Quantum energy of scalar vibrations on a three-dimensional net with coordination 4 and 5 at T = 1/4

The infinite net has sites A, B, C and D in each cell (r₁,r₂,r₃). The bonds are A–B, A–C, A–C(0,−1,0), A–D, A–D(0,0,−1), B–B(1,0,0), B–C, C–D, C–D(0,1,0) and their translates, where a bare letter means cell 0. Each site has one displacement u, with mass 1 on A, B, C and 2 on D and a pinning energy (1/2)u². Bonds have energy ½κ(u − u′)², with κ = 1 on every bond. With ħ and Boltzmann's constant 1, bound W, the excess of the quantum over the classical mean energy per mode.

Bounds are rounded outwards (lower ones down, upper ones up), and the gaps between them come from the printed numbers.

W is the mean of g = T(y coth y − 1), y = 2√x, over the eigenvalues x = ω² of D, the matrix of force constants with each row divided by the mass of its site. As a sum of 2Tx/(x + ν²) over Matsubara frequencies ν, g(x) has derivatives of alternating sign. The absolute entries of D map the site weights (6, 5, 6, 2) to (57, 47, 57, 17), at most 19/2 times as much, so x ≤ 19/2, and pinning gives x ≥ 1/2.

Each of the two sites A and C has two springs to mass 2 and three springs to mass 1, so Dᵢᵢ = 6 and (D²)ᵢᵢ = 6² + 2×1/2 + 3×1 = 40.
Site B has four springs to mass 1, so Dᵢᵢ = 5 and (D²)ᵢᵢ = 5² + 4×1 = 29.
Site D has four springs to mass 1, so Dᵢᵢ = 5/2 and (D²)ᵢᵢ = (5/2)² + 4×1/2 = 33/4.

For k = 0, 1, …, the moments mₖ = ⟨xᵏ⟩ begin 1, 39/8, 469/16, 6237/32, 87265/64, 1257469/128, 18474985/256, 275262229/512. The means of (19/2 − x)xᵏ begin 37/8, 17, 1337/16, 15619/32, 200283/64, 2708463/128. Those of (x − 1/2)xᵏ begin 35/8, 215/8, 721/4, 20257/16, 292551/32, 4304379/64, and with both factors 235/16, 1201/16, 7141/16, 23083/8.

A Gauss, Radau or Lobatto rule replaces the spectrum by a few weighted nodes with the same moments up to order K, fixing none, one or both ends of x's range as nodes. The others are the roots of a polynomial that is orthogonal under the weight which vanishes at those ends. The rule integrates a Hermite interpolant of g, whose remainder has one sign, so rules with a node at 1/2 give lower bounds and the others upper bounds.
K = 1: Lobatto gives (37/72) g(1/2) + (35/72) g(19/2) ≈ 0.0760 + 0.6276, so W ≥ 0.703.
   Gauss gives g(39/8), so W ≤ 0.855.
K = 2: Radau gives (71/316) g(1/2) + (245/316) g(43/7) ≈ 0.033 + 0.767, so W ≥ 0.800.
   Radau gives 0.7941 g(136/37) + (355/1724) g(19/2) ≈ 0.5634 + 0.2659, so W ≤ 0.830.
K = 3: Lobatto gives 0.159937 g(1/2) + 0.725747 g(1201/235) + 0.1143157 g(19/2) ≈ 0.02367 + 0.63910 + 0.14759, so W ≥ 0.8103.
   Gauss, from the roots of 710x² − 6657x + 11641, gives 0.460431 g(2.32544) + 0.53957 g(7.0506) ≈ 0.23754 + 0.58150, so W ≤ 0.8191.
K = 4: Radau, from the roots of 2830x² − 29645x + 65509, gives 0.0767405 g(1/2) + 0.46140 g(3.1677) + 0.4618558 g(7.307593) ≈ 0.011356 + 0.295916 + 0.508818, so W ≥ 0.8160.
   Radau, from the roots of 8318x² − 71413x + 112205, gives 0.39769 g(2.0706) + 0.55955 g(6.5148) + 0.042758 g(19/2) ≈ 0.1885 + 0.5743 + 0.0552, so W ≤ 0.8180.
K = 5: Lobatto, from the roots of 235734x² − 2272669x + 4451485, gives 0.054377 g(1/2) + 0.418257 g(2.73406) + 0.50350 g(6.9068) + 0.0238635 g(19/2) ≈ 0.008046 + 0.242159 + 0.535780 + 0.030811, so W ≥ 0.81679.
   Gauss, from the roots of 47328x³ − 668014x² + 2736501x − 2983805, gives 0.2967427 g(1.734606) + 0.349092 g(4.78632) + 0.354165 g(7.59364) ≈ 0.123250 + 0.294714 + 0.399453, so W ≤ 0.81742.

Gaps are relative to the last row's midpoint, W ≈ 0.817, and K = 9 is skipped.
K | W ≥ | W ≤ | gap/W
6 | 0.81720 | 0.81735 | 0.018%
7 | 0.817250 | 0.817298 | 0.0059%
8 | 0.817280 | 0.817292 | 0.0015%
10 | 0.81728651 | 0.81728744 | 0.00011%
11 | 0.81728683 | 0.81728715 | 3.9×10⁻⁵%
These rules and 16 exact moments took 0.2 s. The Wigner–Kirkwood series begins 13/8 − 469/180 + 33/5 − 17453/945 ≈ −12.85, with growing terms. Over a range of T, K = 8 gives:
T | W ≥ | W ≤
1 | 0.371029 | 0.371030
1/2 | 0.609167 | 0.609168
1/4 | 0.817280 | 0.817292
1/8 | 0.939906 | 0.939991
1/16 | 1.00237 | 1.00248

Taking diagonal elements on D alone, with moments 1, 5/2, 33/4, 285/8, 3001/16, 35765/32, …, bounds its kinetic energy per coordinate: 0.38561929 ≤ ⟨p²/2m⟩ ≤ 0.38561943, where classically it is 1/8.